Frustrating spins 1/2 on a polyhedron of 2 triangles, 6 quadrilaterals and 2 pentagons

All 12 sites have spin s = 1/2. H = Σ J Sᵢ·Sⱼ over 20 bonds:
J = 2 on 1–11, 3–11, 5–11
J = 1 on 1–2, 2–3, 2–8, 3–4, 4–5, 4–8, 6–7, 6–11, 7–8, 7–10, 8–9, 9–10, 9–12, 10–11, 11–12
J = x on 1–12, 5–6
As x rises from 0, bound the first point x* at which the ground state's total spin changes.

Bounds are rounded outwards (lower ones down, upper ones up), and the intercepts and slopes of the states' lines are rounded up. Percentages come from the printed bounds.

Write H = A + xB. For x ≤ 0, Lieb–Mattis applies to the sublattices {1,3,5,6,8,10,12} and {2,4,7,9,11}, of spins 7×1/2 = 7/2 and 5×1/2 = 5/2, so S = 1. Let E be the lowest energy with S = 1, and F that of the other 6 sectors. Certified diagonalization (<0.1 s) gives, at x = 0:
S | multiplets | energy ≥ | slope ⟨B⟩ ≤
0 | 132 | −6.820 | −0.020
1 | 297 | −7.627 | 0.387
2 | 275 | −6.570 | 0.446
3 | 154 | −5.082 | 0.476
4 | 54 | −3.176 | 0.485
The 2 sectors left out have energy ≥ −0.256.

Split B into solvable pieces:
  S₁·S₁₂ ≥ −(1/2)×(1/2 + 1) = −0.75; likewise S₅·S₆
So B ≥ −2×0.75 = −1.5. By Weyl, F ≥ −6.82 − 1.5x while E's state at x = 0 gives E ≤ −7.626 + 0.387x, so x* ≥ 0.806/1.887 ≥ 0.427.

E and F are concave, so they lie above their chords and below their states' lines ⟨A⟩ + x⟨B⟩. The spin holds while one of E's lines is under F's chords, and has changed once one of F's lines is under E's chords. A coarse scan first finds the spin changed at x = 1.5, so start there.
x = 1.5: E ≥ −7.232 with line −7.051 − 0.119x, and F ≥ −7.501 (S = 0) with line −6.43 − 0.712x.
  −7.626 + 0.387x minus F's chord is −0.806 at 0 and 0.4555 at 1.5, so x* ≥ 1.5×0.806/1.2615 ≥ 0.95.
  −6.43 − 0.712x minus E's chord is 1.197 at 0 and −0.266 at 1.5, so x* ≤ 1.5×1.197/1.463 ≤ 1.23.
x = 1.1: E ≥ −7.276 with line −7.509 + 0.213x, and F ≥ −7.232 (S = 0) with line −6.537 − 0.631x.
  [0, 1.1] is safe: at worst, at 1.1, −7.274 < −7.232.
  −7.509 + 0.213x minus F's chord is −0.0427 at 1.1 and 0.3115 at 1.5, so x* ≥ 1.1 + 0.4×0.0427/0.3542 ≥ 1.148.
  −6.537 − 0.631x minus E's chord is 0.0449 at 1.1 and −0.2515 at 1.5, so x* ≤ 1.1 + 0.4×0.0449/0.2964 ≤ 1.161.
x = 1.17: E ≥ −7.2617 with line −7.4828 + 0.1891x, and F ≥ −7.2765 (S = 0) with line −6.522 − 0.6447x.
  −7.4828 + 0.1891x minus F's chord is −0.04279 at 1.1 and 0.014947 at 1.17, so x* ≥ 1.1 + 0.07×0.04279/0.057737 ≥ 1.1518.
  −6.522 − 0.6447x minus E's chord is 0.04483 at 1.1 and −0.014599 at 1.17, so x* ≤ 1.1 + 0.07×0.04483/0.059429 ≤ 1.1529.

So 1.1518 ≤ x* ≤ 1.1529. The width is 0.096% of the lower end, and Weyl's bound reached 37% of that end. To first order in x, S = 0 would cross at (−6.82 + 7.627)/(0.387 + 0.02) ≈ 1.98. Classical spins start to cant near 0.966. Further diagonalization finds a ground state with S = 0 at x = 1.16, 1.5 and 2; S = 1 at x = 3, 5 and 10.